Raising a lower bound with cutting planes, one fixed square at a time: 6 electrons in 5 orbitals of the molecule C=C(O)NO with its H6–C1–C2–O3 dihedral at 100°

The molecule C₂H₅NO₂ (SMILES C=C(O)NO, with its heavy atoms numbered from the left), turned about its C1–C2 bond so that the dihedral H6–C1–C2–O3 is 100° (from 179°). Bond lengths in Å: C1–C2 1.33. We keep 6 electrons in 5 localized RHF/6-31G orbitals, and freeze the other 34. Filled in the mean field: 1 = σ(C1–C2), 2 = p(O3), 3 = π(C1–C2). Empty: 4 = p(C2), 5 = σ*(C1–C2).

Let a_p and b_p remove an up and a down electron from orbital p, and E_pq = a_p†a_q + b_p†b_q. Then H = Σ h_pq E_pq + ½ Σ (pq|rs) (E_pq E_rs − δ_qr E_ps) is defined by these rounded integrals, with h_pq = h_qp and (pq|rs) = (qp|rs) = (rs|pq). Any others are set to zero. That can drop small repulsion integrals. With that and the rounding, this H is only a model of the active space. Energies are in millihartree.
h11 = −3196, h22 = −2369, h33 = −2160, h44 = −2153, h55 = −1859, h12 = 11, h13 = 45, h14 = −9, h15 = 16, h23 = −53, h24 = −49, h25 = −7, h34 = −29, h35 = −2, h45 = 14
(11|11) = 765, (11|22) = 303, (11|33) = 483, (11|44) = 503, (11|55) = 681, (22|22) = 705, (22|33) = 245, (22|44) = 387, (22|55) = 296, (33|33) = 471, (33|44) = 350, (33|55) = 485, (44|44) = 527, (44|55) = 482, (55|55) = 667
(12|12) = 3, (13|13) = 49, (14|14) = 37, (15|15) = 143, (23|23) = 4, (24|24) = 59, (25|25) = 3, (34|34) = 24, (35|35) = 28, (45|45) = 31
(11|13) = −3, (11|15) = −24, (11|23) = 11, (11|24) = 59, (11|25) = 4, (11|34) = 8, (11|45) = −3, (22|13) = −21, (22|14) = 7, (22|15) = −44, (22|23) = −8, (22|24) = −116, (22|25) = −7, (22|34) = 26, (33|15) = 57, (33|24) = 31, (33|25) = 4, (33|34) = −30, (44|14) = 6, (44|15) = −87, (44|23) = 15, (44|24) = 39, (44|34) = 44, (44|45) = −3, (55|15) = 7, (55|23) = 7, (55|24) = 54, (55|25) = 4
(12|13) = 3, (12|14) = 9, (12|35) = −3, (12|45) = −8, (13|24) = 4, (13|25) = −4, (13|35) = 20, (13|45) = −16, (14|25) = −7, (14|35) = −13, (14|45) = −27, (15|23) = −11, (15|24) = −14, (15|34) = −41, (23|24) = 9, (23|34) = 6, (24|25) = 3, (24|34) = 7, (25|45) = 7

E₀ is the lowest energy of this finite-basis H for 6 electrons with total spin 0. ⟨H⟩ is linear in the moments γ_pq = ⟨E_pq⟩ and Γ(pq|rs) = ⟨E_pq E_rs⟩ − δ_qr γ_ps, the spin-free one- and two-electron reduced density matrices (RDMs). As H is real, we can take the state to be real, with γ_pq = γ_qp and Γ(pq|rs) = Γ(rs|pq) = Γ(qp|sr). Minimizing ⟨H⟩ over all values of the moments that meet a chosen set of necessary conditions is a semidefinite program, and gives a lower bound (the variational 2-RDM method, or bootstrap).

Our operators are the excitations E_pq, the triplet excitations M_pq = √6 b_p†a_q, the singlet pairs S_pq = b_q a_p + b_p a_q, the triplet pairs T_pq = √6 a_q a_p, the hole pairs S† and T†, and c_p = √2 a_p and c†. The square roots only clear fractions. Averaging a state over all directions of its spin leaves γ and Γ unchanged, so we always do so, for trial states too. Then γ and Γ determine the averages of our operators' products, through ⟨a_p†a_q⟩ = γ_pq/2, ⟨a_p†b_r†b_s a_q⟩ = [2Γ(pq|rs) + Γ(ps|rq)]/6 and ⟨a_p†a_r†a_s a_q⟩ = [Γ(pq|rs) − Γ(ps|rq)]/6, and the same with a and b exchanged.

The N-representability conditions that we impose are:
- Sum rules, two for the number of electrons and one for the total spin: Σ γ_pp = 6, Σ_r Γ(pq|rr) = 5γ_pq and Σ_r Γ(pr|rq) = −γ_pq.
- The square O†O has ⟨O†O⟩ ≥ 0 for every real combination O of the operators in a chosen basis, so that their moment matrix ⟨A†B⟩ is positive semidefinite. It has a block for each type of operator, and the constant 1 counts as type E. Complete blocks give the P (S, T), Q (S†, T†) and G (E, M) conditions.

For a cubic operator O, the three-body terms cancel in the anticommutator {O†, O} = O†O + OO†, which we take as its square. So ⟨{O†, O}⟩ ≥ 0 is one more condition on the same moments (Erdahl). Cubic operators in the basis get blocks of their own, with entries ⟨{A†, B}⟩. The blocks Ec and Ma hold the products E_pq c_r (spin 1/2) and M_pq a_r (spin 3/2), and if complete they give the T2 condition. Sc and Ta hold S_pq c_r (spin 1/2) and T_pq a_r (spin 3/2), and give T1. Not all are independent, as S_pq c_r + S_qr c_p + S_rp c_q = 0.

This H is small enough to diagonalize, so we do that first. To make a trial state, we take the main kets of the exact lowest state, and optimize and round their amplitudes. This trial state, which we don't normalize, gives an upper bound. In its kets, pq creates the singlet pair a_p†b_q† + a_q†b_p†, and pp creates a_p†b_p†.
ψ = 1000|11 22 33⟩ − 53|22 33 55⟩ + 44|11 22 34⟩ − 44|11 22 44⟩ − 44|11 33 44⟩ − 21|22 33 44⟩ + 18|15 22 34⟩ − 15|11 22 55⟩ − 12|13 22 45⟩ + 9|11 24 33⟩ + 8|11 23 44⟩ − 7|14 22 33⟩ − 5|12 33 45⟩ − 5|15 22 44⟩ + 4|15 22 33⟩ + 3|22 44 55⟩ + 2|11 22 35⟩ − 2|11 25 33⟩ + 2|15 24 33⟩ + 2|33 44 55⟩ − |15 33 44⟩ − |22 34 55⟩
Its energy is U ≈ −9513.677, and its correlation energy, counted from its first ket, is 16.7. The orbitals hold 1.99, 2.00, 1.99, 0.02 and 0.01 electrons, each rounded separately. By the gap we mean U minus the lower bound, and by a gain or loss a rise or fall of the lower bound. We also use E₀ to judge our progress and decide when to stop.

We start with every linear and quadratic operator in the basis. The bound is then −9514.741.

Instead of enlarging the basis, we now add cutting planes: single conditions ⟨{O†, O}⟩ ≥ 0, in which O has up to 4 terms with fixed coefficients. The most violated cut on a few operators is the lowest eigenvector of their moment matrix at the minimizer. We also try 1 − θ times that matrix plus θ times the trial state's, which favours an O that nearly annihilates ψ. The eigenvectors are scaled and rounded to integers.

If the square averages to −v at the minimizer and to s in ψ, then moving the minimizer a fraction v/(v + s) of the way to ψ satisfies the cut. So its gain has the ceiling gap × v/(v + s). At each step we search the cubic operators for small sets that give a violated cut, and shortlist up to ten by cheap estimates that use ψ. We make their cuts for θ = 0, 0.5, 0.8 and 0.95, and discard any that the minimizer satisfies. We try the rest by solving again, and keep the best. Those that we show or work through are picked afterwards: the winner, and a random sample that favours cuts from the same set. Choices are made before rounding, and ties or very near ties are broken arbitrarily. Gains, losses and computed bounds follow from the rounded gaps, so a very small gain or loss shows as zero. Moments, matrix entries, weights and other diagnostics are each rounded from unrounded values, so they can disagree in the last digits, or show as zero when small. Numbers are computed in floating point unless they are called proved. Proved bounds are rounded outwards, and the windows between them come from the printed numbers, as do percentages. By the minimizer we mean the optimal moments, taken near their analytic centre if they aren't unique.

The dual solution is a certificate: it writes ⟨H⟩ as the bound plus nonnegative terms, such as weighted squares. A term's slack is its value in ψ, so the slacks add up to the gap and show where the bound, or ψ, falls short. In a tight certificate, an operator's square can therefore have a large weight only if the operator nearly annihilates ψ. A certificate's split into squares isn't unique, so squares that we quote in different places can come from different splits.

Step 1. The gap is 1.064. We try 17 cuts, and show 8.
Terms with most slack, taking at most one from each block: the square of E15 + 0.3 E55 + 0.3 E45 − 0.68 + … with weight 318 has 0.17; the square of M11 + 0.92 M55 − 0.49 M24 + 0.26 M15 + … with weight 49 has 0.12.
The minimizer has Γ(44|55) = 0.012 (0.003 in ψ). For A = M41a5, B = M11a3 and C = M14a5,
⟨{A†, A}⟩ = 3γ44 − 2Γ(11|44) + Γ(11|55) − Γ(14|41) − Γ(15|51) − 2Γ(44|55) − Γ(45|54) = −0.0006
⟨{A†, B}⟩ = −Γ(13|54) − 2Γ(14|53) = −0.0084, ⟨{B†, B}⟩ = 3γ11 − 3Γ(11|11) − Γ(11|33) − 2Γ(13|31) = 0.005
⟨{A†, C}⟩ = −3Γ(14|14) = 0.194, ⟨{B†, C}⟩ = Γ(14|35) − Γ(15|34) = −0.11, ⟨{C†, C}⟩ = 3γ11 − 2Γ(11|44) − 2Γ(11|55) − Γ(14|41) − Γ(15|51) + Γ(44|55) − Γ(45|54) = 5.95
In ψ, these entries are 0.004; −0.00375, 0.0048; 0.124, −0.105, 5.93.
θ | O | ⟨{O†, O}⟩ | in ψ | ceiling | gain
0 | 29A + 12B − C | −8.3 | 2.7 | 0.80 | 0.223
0.5 | 39A + 18B − C | −16 | 2.4 | 0.93 | 0.266
0.8 | 40A + 21B − C | −18 | 2.6 | 0.93 | 0.270
0.95 | 40A + 23B | −14 | 2.0 | 0.93 | 0.205
0.8 | M11a3 + M41a5 | −0.013 | 0.0013 | 0.97 | 0.260
0.8 | M31a5 + M54a5 | −0.012 | 0.0011 | 0.97 | 0.211
0 | 2 S11c5 − S33c5 | −0.042 | 0.0055 | 0.94 | 0.169
0.5 | 31 S11c5 + S44c5 | −6.9 | 2.7 | 0.76 | 0.149
We keep the square of 40 M41a5 + 21 M11a3 − M14a5. To see why M41a5 and M14a5 go together, note that (M41a5)†|22 33 44⟩ = −(M14a5)†|11 22 33⟩. These kets have amplitudes −21 and 1000 in ψ, so they cancel in the adjoint of M41a5 − 0.021 M14a5. Its square averages to 0.0014 in ψ, against 0.0040 for M41a5 alone.

Step 2. The gap is 0.794. We try 16 cuts, and show 9.
Slack in each block or other part of the certificate, leaving out any that rounds to zero: E 0.28, M 0.26, S 0.04, S† 0.05, T† 0.10, cuts 0.06.
The minimizer has Γ(15|43) = −0.0075 (−0.0086 in ψ; coefficient −82 in ⟨H⟩, counting every term with this moment). For A = M11a5, B = M31a4 and C = M13a4,
⟨{A†, A}⟩ = 3γ11 − 3Γ(11|11) − Γ(11|55) − 2Γ(15|51) = 0.0004
⟨{A†, B}⟩ = −2Γ(13|45) − Γ(15|43) = −0.0070, ⟨{B†, B}⟩ = 3γ33 − 2Γ(11|33) + Γ(11|44) − Γ(13|31) − Γ(14|41) − 2Γ(33|44) − Γ(34|43) = 0.018
⟨{A†, C}⟩ = Γ(13|54) − Γ(14|53) = 0.0028, ⟨{B†, C}⟩ = −3Γ(13|13) = −0.0127, ⟨{C†, C}⟩ = 3γ11 − 2Γ(11|33) − 2Γ(11|44) − Γ(13|31) − Γ(14|41) + Γ(33|44) − Γ(34|43) = 0.009
In ψ, these entries are 0.002289; −0.00712, 0.02897; 0.00264, −0.0102, 0.0043.
θ | O | ⟨{O†, O}⟩ | in ψ | ceiling | gain
0 | 5A + 3B + 2C | −0.10 | 0.052 | 0.52 | 0.028
0.5 | 2A + C + B | −0.014 | 0.0041 | 0.61 | 0.040
0.8 | 6A + 2B + C | −0.090 | 0.023 | 0.63 | 0.036
0.95 | 4A + B | −0.032 | 0.0086 | 0.63 | 0.026
0.5 | 6 E14c1 + 3 E11c4 − 3 E35c1 − E15c3 | −0.078 | 0.060 | 0.45 | 0.025
0 | M11a3 + M43a4 | −0.0048 | 0.0030 | 0.49 | 0.019
0.8 | 3 M11a5 + M31a4 − M33a5 − M44a5 | −0.036 | 0.0068 | 0.67 | 0.037
0.5 | 3 M51a5 + M43a5 | −0.019 | 0.0044 | 0.64 | 0.034
0.95 | S14c5 | −0.0021 | 0.00065 | 0.61 | 0.026
We keep the square of 2 M11a5 + M13a4 + M31a4. Since M31a4 puts an electron into the nearly full π(C1–C2), and its adjoint puts an electron into the nearly full σ(C1–C2), both nearly annihilate ψ, and its square averages to only 0.029 there.

Step 3. The gap is 0.754. We try 20 cuts, and show 7.
Terms with most slack: the square of M11 − 0.96 M44 − 0.9 M33 + 0.73 M55 + … with weight 10 has 0.13; the square of E45 − 0.87 E31 − 0.48 E14 − 0.44 E21 + … with weight 81 has 0.12; the square of T15† − 0.9 T34† + 0.49 T24† + 0.09 T23† + … with weight 72 has 0.08.
The minimizer has Γ(11|44) = 0.0235 (0.0268 in ψ). For A = S14c5, B = S45c1 and C = S55c2,
⟨{A†, A}⟩ = 4 − 2γ11 − 2γ44 − 2γ55 + 2Γ(11|44) + Γ(11|55) + 2Γ(14|41) + Γ(44|55) = −0.0011
⟨{A†, B}⟩ = −2 + γ11 + γ44 + γ55 − Γ(11|44) − Γ(14|41) + Γ(15|51) − Γ(44|55) − Γ(45|54) = 0.00167, ⟨{B†, B}⟩ = 4 − 2γ11 − 2γ44 − 2γ55 + Γ(11|44) + Γ(11|55) + 2Γ(44|55) + 2Γ(45|54) = 0.0065
⟨{A†, C}⟩ = −2Γ(12|45) − 2Γ(15|42) = −0.00257, ⟨{B†, C}⟩ = 2Γ(12|45) = 0.0077, ⟨{C†, C}⟩ = 8 − 4γ22 − 8γ55 + 4Γ(22|55) + 4Γ(55|55) = 0.040
In ψ, these entries are 0.000647; 0.00074, 0.0077; −0.0011, 0.0058, 0.0404.
θ | O | ⟨{O†, O}⟩ | in ψ | ceiling | gain
0 | 6A − 2B + C | −0.075 | 0.040 | 0.49 | 0.029
0.5 | 8A − 2B + C | −0.13 | 0.048 | 0.55 | 0.030
0.8 | 11A − 2B + C | −0.23 | 0.070 | 0.58 | 0.028
0.95 | 13A − 2B + C | −0.30 | 0.090 | 0.58 | 0.026
0.5 | 6 M51a5 − M31a3 − M33a5 + M42a5 | −0.068 | 0.031 | 0.52 | 0.043
0.95 | 3 S11c5 − S33c5 | −0.016 | 0.0049 | 0.58 | 0.011
0.8 | 8 S14c5 + S34c5 | −0.092 | 0.027 | 0.58 | 0.021
We keep the square of 6 M51a5 − M31a3 − M33a5 + M42a5. Since M42a5 takes an electron from the nearly empty σ*(C1–C2), and its adjoint puts an electron into the nearly full p(O3), both nearly annihilate ψ, and its square averages to only 0.032 there.

Step 4. The gap is 0.711. We try 17 cuts, and show 5.
The minimizer has Γ(11|35) = 0.024 (0.008 in ψ; coefficient 0 in ⟨H⟩) and Γ(11|44) = 0.023 (0.027 in ψ). For A = M11a3, B = M43a4, C = M11a5 and D = M11a2,
⟨{A†, A}⟩ = 3γ11 − 3Γ(11|11) − Γ(11|33) − 2Γ(13|31) = 0.0037
⟨{A†, B}⟩ = Γ(11|44) + 2Γ(14|41) = −0.0033, ⟨{B†, B}⟩ = 3γ44 − Γ(33|44) − 2Γ(34|43) − 3Γ(44|44) = 0.0012
⟨{A†, C}⟩ = −Γ(11|35) − 2Γ(13|51) = −0.0018, ⟨{B†, C}⟩ = 0, ⟨{C†, C}⟩ = 3γ11 − 3Γ(11|11) − Γ(11|55) − 2Γ(15|51) = 0.0006
⟨{A†, D}⟩ = −Γ(11|23) − 2Γ(12|31) = −0.0023, ⟨{B†, D}⟩ = 0, ⟨{C†, D}⟩ = −Γ(11|25) − 2Γ(12|51) = −0.0004, ⟨{D†, D}⟩ = 3γ11 − 3Γ(11|11) − Γ(11|22) − 2Γ(12|21) = 0.007
In ψ, these entries are 0.00483; −0.00238, 0.00293; −0.00124, 0, 0.0023; −0.0014, 0, −0.0003, 0.0087.
θ | O | ⟨{O†, O}⟩ | in ψ | ceiling | gain
0 | 3A + 3B + 2C + D | −0.043 | 0.020 | 0.49 | 0.024
0.8 | 4A + 4B + 3C + D | −0.079 | 0.035 | 0.49 | 0.025
0.95 | 13 S14c5 + 2 S13c5 − S55c3 | −0.27 | 0.083 | 0.54 | 0.017
0 | 6 S14c5 + S34c5 − S45c1 | −0.067 | 0.015 | 0.58 | 0.024
0.8 | 3 S14c5 − S35c4 | −0.012 | 0.0029 | 0.57 | 0.016
We keep the square of 4 M11a3 + 4 M43a4 + 3 M11a5 + M11a2.

Step 5. The gap is 0.686. We try 15 cuts, and show 5.
The minimizer has Γ(44|55) = 0.0054 (0.0030 in ψ). For A = M11a3, B = M41a5 and C = M11a2,
⟨{A†, A}⟩ = 3γ11 − 3Γ(11|11) − Γ(11|33) − 2Γ(13|31) = 0.0047
⟨{A†, B}⟩ = −Γ(13|54) − 2Γ(14|53) = −0.00504, ⟨{B†, B}⟩ = 3γ44 − 2Γ(11|44) + Γ(11|55) − Γ(14|41) − Γ(15|51) − 2Γ(44|55) − Γ(45|54) = 0.0045
⟨{A†, C}⟩ = −Γ(11|23) − 2Γ(12|31) = −0.0022, ⟨{B†, C}⟩ = −Γ(12|54) − 2Γ(14|52) = −0.0009, ⟨{C†, C}⟩ = 3γ11 − 3Γ(11|11) − Γ(11|22) − 2Γ(12|21) = 0.008
In ψ, these entries are 0.0048; −0.00375, 0.0040; −0.0014, −0.0003, 0.0087.
θ | O | ⟨{O†, O}⟩ | in ψ | ceiling | gain
0 | 3A + 3B + C | −0.019 | 0.010 | 0.45 | 0.036
0.8 | 4A + 4B + C | −0.031 | 0.016 | 0.45 | 0.035
0.95 | 6 M31a5 + 6 M54a5 + M21a5 − M44a5 | −0.066 | 0.024 | 0.50 | 0.013
0.5 | 3 M41a5 + 2 M53a5 | −0.011 | 0.0047 | 0.48 | 0.023
0.95 | 3 S11c5 − S33c5 | −0.011 | 0.0049 | 0.47 | 0.016
We keep the square of 3 M11a3 + 3 M41a5 + M11a2.

Step 6. The gap is 0.650. We try 14 cuts, and show 5.
The minimizer has Γ(11|14) = −0.025 (−0.014 in ψ; coefficient 0 in ⟨H⟩). For A = S11c5, B = S14c5 and C = S33c5,
⟨{A†, A}⟩ = 8 − 8γ11 − 4γ55 + 4Γ(11|11) + 4Γ(11|55) = 0.0067
⟨{A†, B}⟩ = −4γ14 + 4Γ(11|14) + 2Γ(14|55) = −0.00313, ⟨{B†, B}⟩ = 4 − 2γ11 − 2γ44 − 2γ55 + 2Γ(11|44) + Γ(11|55) + 2Γ(14|41) + Γ(44|55) = 0.0007
⟨{A†, C}⟩ = 4Γ(13|13) = 0.0168, ⟨{B†, C}⟩ = 4Γ(13|43) = −0.0039, ⟨{C†, C}⟩ = 8 − 8γ33 − 4γ55 + 4Γ(33|33) + 4Γ(33|55) = 0.032
In ψ, these entries are 0.00531; −0.00123, 0.00065; 0.01355, −0.00243, 0.0384.
θ | O | ⟨{O†, O}⟩ | in ψ | ceiling | gain
0 | 2A + B − C | −0.012 | 0.0060 | 0.43 | 0.015
0.5 | 3A + 2B − C | −0.028 | 0.0025 | 0.60 | 0.016
0.95 | 7A + 7B − 2C | −0.18 | 0.014 | 0.60 | 0.013
0.5 | 7 M33a4 + 5 M54a5 − 3 M43a4 + M33a5 | −0.11 | 0.022 | 0.54 | 0.007
0 | 3 S35c1 − S13c5 | −0.0089 | 0.0047 | 0.43 | 0.007
We keep the square of 3 S11c5 + 2 S14c5 − S33c5.

Step 7. The gap is 0.634. We try 13 cuts, and show 7.
The minimizer has Γ(33|55) = 0.0129 (0.0142 in ψ) and γ55 = 0.0095 (0.0090 in ψ). For A = S35c1, B = S12c5 and C = S13c5,
⟨{A†, A}⟩ = 4 − 2γ11 − 2γ33 − 2γ55 + Γ(11|33) + Γ(11|55) + 2Γ(33|55) + 2Γ(35|53) = −0.000714
⟨{A†, B}⟩ = γ23 − Γ(11|23) − Γ(12|31) − Γ(23|55) − Γ(25|53) = −0.00076, ⟨{B†, B}⟩ = 4 − 2γ11 − 2γ22 − 2γ55 + 2Γ(11|22) + Γ(11|55) + 2Γ(12|21) + Γ(22|55) = 0.00437
⟨{A†, C}⟩ = −2 + γ11 + γ33 + γ55 − Γ(11|33) − Γ(13|31) + Γ(15|51) − Γ(33|55) − Γ(35|53) = 0.002073, ⟨{B†, C}⟩ = −2γ23 + 2Γ(11|23) + 2Γ(12|31) + Γ(23|55) = 0.00241, ⟨{C†, C}⟩ = 4 − 2γ11 − 2γ33 − 2γ55 + 2Γ(11|33) + Γ(11|55) + 2Γ(13|31) + Γ(33|55) = 0.00536
In ψ, these entries are 0.000426; −0.000347, 0.00426; 0.00106, 0.00139, 0.00721.
θ | O | ⟨{O†, O}⟩ | in ψ | ceiling | gain
0 | 3A + B − C | −0.019 | 0.0041 | 0.52 | 0.024
0.8 | 4A + B − C | −0.029 | 0.0043 | 0.55 | 0.023
0.95 | 5A + B − C | −0.041 | 0.0053 | 0.56 | 0.021
0 | 3 S35c1 − S13c5 | −0.014 | 0.0047 | 0.47 | 0.016
0.5 | 5 S35c1 + S15c3 | −0.023 | 0.0056 | 0.51 | 0.016
0.95 | S35c1 | −0.00071 | 0.00043 | 0.39 | 0.007
0 | 9 S35c1 − S55c3 | −0.084 | 0.038 | 0.44 | 0.012
We keep the square of 3 S35c1 + S12c5 − S13c5.

Step 8. The gap is 0.610. We try 17 cuts, and show 5.
The minimizer has γ14 = −0.023 (−0.014 in ψ; coefficient −18 in ⟨H⟩). For A = S11c5, B = S14c5, C = S33c5 and D = S45c1,
⟨{A†, A}⟩ = 8 − 8γ11 − 4γ55 + 4Γ(11|11) + 4Γ(11|55) = 0.00707
⟨{A†, B}⟩ = −4γ14 + 4Γ(11|14) + 2Γ(14|55) = −0.00137, ⟨{B†, B}⟩ = 4 − 2γ11 − 2γ44 − 2γ55 + 2Γ(11|44) + Γ(11|55) + 2Γ(14|41) + Γ(44|55) = 0.0006
⟨{A†, C}⟩ = 4Γ(13|13) = 0.01709, ⟨{B†, C}⟩ = 4Γ(13|43) = −0.00523, ⟨{C†, C}⟩ = 8 − 8γ33 − 4γ55 + 4Γ(33|33) + 4Γ(33|55) = 0.0321
⟨{A†, D}⟩ = 2γ14 − 2Γ(11|14) − 2Γ(14|55) − 2Γ(15|54) = −0.0008, ⟨{B†, D}⟩ = −2 + γ11 + γ44 + γ55 − Γ(11|44) − Γ(14|41) + Γ(15|51) − Γ(44|55) − Γ(45|54) = 0.0014, ⟨{C†, D}⟩ = −2Γ(13|43) = 0.0026, ⟨{D†, D}⟩ = 4 − 2γ11 − 2γ44 − 2γ55 + Γ(11|44) + Γ(11|55) + 2Γ(44|55) + 2Γ(45|54) = 0.006
In ψ, these entries are 0.005314; −0.00123, 0.00065; 0.01355, −0.00243, 0.0384; 0.0003, 0.0007, 0.0012, 0.008.
θ | O | ⟨{O†, O}⟩ | in ψ | ceiling | gain
0 | 3A − 2B − 2C + D | −0.051 | 0.039 | 0.35 | 0.030
0.5 | 4A − 3B − 2C + D | −0.076 | 0.029 | 0.44 | 0.031
0.8 | 3A + B − C | −0.0040 | 0.0031 | 0.34 | 0.007
0 | 5 M31a5 + 4 M11a4 + 3 M51a5 − M12a5 | −0.079 | 0.034 | 0.43 | 0.021
0.8 | 5 S11c5 − 2 S33c5 | −0.037 | 0.015 | 0.43 | 0.022
We keep the square of 4 S11c5 − 3 S14c5 − 2 S33c5 + S45c1.

Step 9. The gap is 0.579. We try 16 cuts, and show 7.
Slack by part: E 0.22, M 0.10, S 0.03, S† 0.06, T† 0.05, cuts 0.12.
For A = M11a5, B = M31a4 and C = M13a5,
⟨{A†, A}⟩ = 3γ11 − 3Γ(11|11) − Γ(11|55) − 2Γ(15|51) = 0.00067
⟨{A†, B}⟩ = −2Γ(13|45) − Γ(15|43) = −0.00505, ⟨{B†, B}⟩ = 3γ33 − 2Γ(11|33) + Γ(11|44) − Γ(13|31) − Γ(14|41) − 2Γ(33|44) − Γ(34|43) = 0.0234
⟨{A†, C}⟩ = −3Γ(11|13) + Γ(13|55) − Γ(15|53) = −0.0030, ⟨{B†, C}⟩ = 0, ⟨{C†, C}⟩ = 3γ11 − 2Γ(11|33) − 2Γ(11|55) − Γ(13|31) − Γ(15|51) + Γ(33|55) − Γ(35|53) = 0.035
In ψ, these entries are 0.00229; −0.00712, 0.029; −0.00182, 0, 0.040.
θ | O | ⟨{O†, O}⟩ | in ψ | ceiling | gain
0 | 9A + 2B + C | −0.053 | 0.052 | 0.292 | 0.016
0.5 | 12A + 3B + C | −0.094 | 0.074 | 0.32 | 0.015
0.8 | 13A + 3B + C | −0.11 | 0.085 | 0.33 | 0.017
0.95 | 15A + 4B + C | −0.14 | 0.11 | 0.32 | 0.012
0 | 5 M11a5 + M11a3 + M31a4 | −0.017 | 0.011 | 0.35 | 0.023
0.5 | 10 M11a5 − 3 M11a4 + 2 M13a5 + 2 M31a4 | −0.13 | 0.043 | 0.44 | 0.046
0 | 3 M11a4 − 3 M22a4 + 3 M31a5 − M12a5 | −0.033 | 0.025 | 0.33 | 0.025
We keep the square of 10 M11a5 − 3 M11a4 + 2 M13a5 + 2 M31a4.

Step 10. The gap is 0.533. We try 16 cuts, and show 7.
The minimizer has Γ(14|41) = −0.0128 (−0.0146 in ψ; coefficient 37 in ⟨H⟩). For A = M31a5, B = M11a4, C = M22a4 and D = M12a5,
⟨{A†, A}⟩ = 3γ33 − 2Γ(11|33) + Γ(11|55) − Γ(13|31) − Γ(15|51) − 2Γ(33|55) − Γ(35|53) = 0.0046
⟨{A†, B}⟩ = −2Γ(13|54) − Γ(14|53) = −0.00664, ⟨{B†, B}⟩ = 3γ11 − 3Γ(11|11) − Γ(11|44) − 2Γ(14|41) = 0.0095
⟨{A†, C}⟩ = 0, ⟨{B†, C}⟩ = −Γ(11|22) − 2Γ(12|21) = −0.00033, ⟨{C†, C}⟩ = 3γ22 − 3Γ(22|22) − Γ(22|44) − 2Γ(24|42) = 0.000973
⟨{A†, D}⟩ = −3Γ(12|13) = 0.0003, ⟨{B†, D}⟩ = Γ(12|45) − Γ(15|42) = 0.0062, ⟨{C†, D}⟩ = −2Γ(12|45) − Γ(15|42) = −0.00528, ⟨{D†, D}⟩ = 3γ11 − 2Γ(11|22) − 2Γ(11|55) − Γ(12|21) − Γ(15|51) + Γ(22|55) − Γ(25|52) = 0.0297
In ψ, these entries are 0.0044; −0.00639, 0.0115; 0, −0.00041, 0.000698; −0.0010, 0.0052, −0.00344, 0.0298.
θ | O | ⟨{O†, O}⟩ | in ψ | ceiling | gain
0 | 4A + 3B − 3C − D | −0.027 | 0.020 | 0.31 | 0.010
0.8 | 5C − 3A − 2B + D | −0.019 | 0.015 | 0.30 | 0.007
0.95 | 7C − B + D − A | −0.0041 | 0.016 | 0.109 | 0.001
0.5 | 7 M31a5 + 5 M11a4 − M12a5 | −0.039 | 0.046 | 0.245 | 0.006
0.5 | 4 M31a5 − 4 M33a4 + M11a4 + M23a4 | −0.019 | 0.0053 | 0.42 | 0.009
0 | 7 M11a5 + 3 M41a4 − 3 M43a4 − 2 M43a5 | −0.036 | 0.065 | 0.190 | 0.006
0.5 | 5 M22a4 + M12a5 + M21a5 | −0.0066 | 0.011 | 0.200 | 0.004
We keep the square of 4 M31a5 + 3 M11a4 − 3 M22a4 − M12a5.

Step 11. The gap is 0.523. We try 16 cuts, and show 7.
The minimizer has Γ(11|34) = 0.160 (0.165 in ψ; coefficient 16 in ⟨H⟩) and Γ(11|44) = 0.0240 (0.0268 in ψ). For A = S14c5, B = S15c3, C = S15c4 and D = S55c3,
⟨{A†, A}⟩ = 4 − 2γ11 − 2γ44 − 2γ55 + 2Γ(11|44) + Γ(11|55) + 2Γ(14|41) + Γ(44|55) = 0.00025
⟨{A†, B}⟩ = γ34 − Γ(11|34) − Γ(13|41) + Γ(35|54) = 0.00102, ⟨{B†, B}⟩ = 4 − 2γ11 − 2γ33 − 2γ55 + Γ(11|33) + 2Γ(11|55) + 2Γ(15|51) + Γ(33|55) = 0.0087
⟨{A†, C}⟩ = −2 + γ11 + γ44 + γ55 − Γ(11|44) − Γ(11|55) − Γ(14|41) − Γ(15|51) + Γ(45|54) = −0.0009, ⟨{B†, C}⟩ = −2γ34 + Γ(11|34) + Γ(34|55) = 0.00005, ⟨{C†, C}⟩ = 4 − 2γ11 − 2γ44 − 2γ55 + Γ(11|44) + 2Γ(11|55) + 2Γ(15|51) + Γ(44|55) = 0.0090
⟨{A†, D}⟩ = −2Γ(13|45) − 2Γ(15|43) = 0.00257, ⟨{B†, D}⟩ = −4γ15 + 2Γ(15|33) + 4Γ(15|55) = −0.0135, ⟨{C†, D}⟩ = 2Γ(15|43) = −0.0160, ⟨{D†, D}⟩ = 8 − 4γ33 − 8γ55 + 4Γ(33|55) + 4Γ(55|55) = 0.0475
In ψ, these entries are 0.00065; 0.00064, 0.0098; −0.0014, 0, 0.0098; 0.0015, −0.01194, −0.0172, 0.0532.
θ | O | ⟨{O†, O}⟩ | in ψ | ceiling | gain
0 | 4A − 3B − 3C − 2D | −0.044 | 0.044 | 0.262 | 0.013
0.5 | 7A − 3B − 3C − 2D | −0.069 | 0.061 | 0.278 | 0.012
0.8 | 10A − 2B − D | −0.039 | 0.054 | 0.219 | 0.003
0 | 5 M54a5 + 4 M53a5 − 2 M13a5 + 2 M41a5 | −0.049 | 0.042 | 0.282 | 0.007
0.8 | 9 M54a5 + 4 M53a5 − 3 M13a5 | −0.079 | 0.077 | 0.265 | 0.006
0.8 | 16 S14c5 + 4 S55c1 + 3 S34c5 + S11c4 | −0.20 | 0.050 | 0.42 | 0.012
0.8 | 12 S14c5 + 3 S13c5 − S55c3 | −0.051 | 0.075 | 0.212 | 0.002
We keep the square of 4 S14c5 − 3 S15c3 − 3 S15c4 − 2 S55c3.

Steps 12 to 16, showing only what we keep:
step | gap | θ | O | ⟨{O†, O}⟩ | in ψ | ceiling | gain
12 | 0.510 | 0.8 | 16 S14c5 + 4 S55c1 + 3 S34c5 + S11c4 | −0.16 | 0.050 | 0.39 | 0.008
13 | 0.502 | 0.5 | 6 S35c1 + 2 S25c1 − S13c5 | −0.024 | 0.010 | 0.35 | 0.004
14 | 0.498 | 0.5 | 4 M11a3 + 4 M41a5 + 2 M11a5 + M11a2 | −0.015 | 0.017 | 0.233 | 0.005
15 | 0.493 | 0 | 24 S14c5 + 3 S15c4 + 3 S33c5 + 2 S55c2 | −0.15 | 0.28 | 0.172 | 0.003
16 | 0.490 | 0 | 21 S11c5 − 9 S33c5 + S55c3 | −0.069 | 0.35 | 0.081 | 0.003

With 16 cuts, the bound is −9514.164 and the gap is 0.487. We stop here, because our limited search finds no candidate that gains much, though a wider one might. These are the cuts' weights in the final certificate, and what each is now worth:
step | gain when added | weight now | loss if removed now
1 | 0.270 | 0 | 0.000
2 | 0.040 | 0 | 0.000
3 | 0.043 | 0 | 0.000
4 | 0.025 | 0 | 0.000
5 | 0.036 | 0 | 0.000
6 | 0.016 | 1.7 | 0.016
7 | 0.024 | 4.0 | 0.044
8 | 0.031 | 0 | 0.000
9 | 0.046 | 0.39 | 0.024
10 | 0.010 | 1.4 | 0.030
11 | 0.013 | 0.43 | 0.007
12 | 0.008 | 0.058 | 0.003
13 | 0.004 | 0.33 | 0.004
14 | 0.005 | 0.88 | 0.009
15 | 0.003 | 0.056 | 0.006
16 | 0.003 | 0.061 | 0.003
Putting the cuts' terms into the basis instead (32 more operators), so that the solver can choose the coefficients, leaves a gap of 0.272.

Completing every cubic block would leave a gap of 0.033.

The sum-of-squares certificate for the conditions that we chose, rounded to rational numbers and verified in exact arithmetic, proves E₀ ≥ −9514.164.

With the trial state, we have proved −9514.164 ≤ E₀ ≤ −9513.676, a window of 0.488, or 2.9% of ψ's correlation energy. Our earlier diagonalization gave E₀ ≈ −9513.705, so the lower bound is off by 0.459 and the upper by 0.029.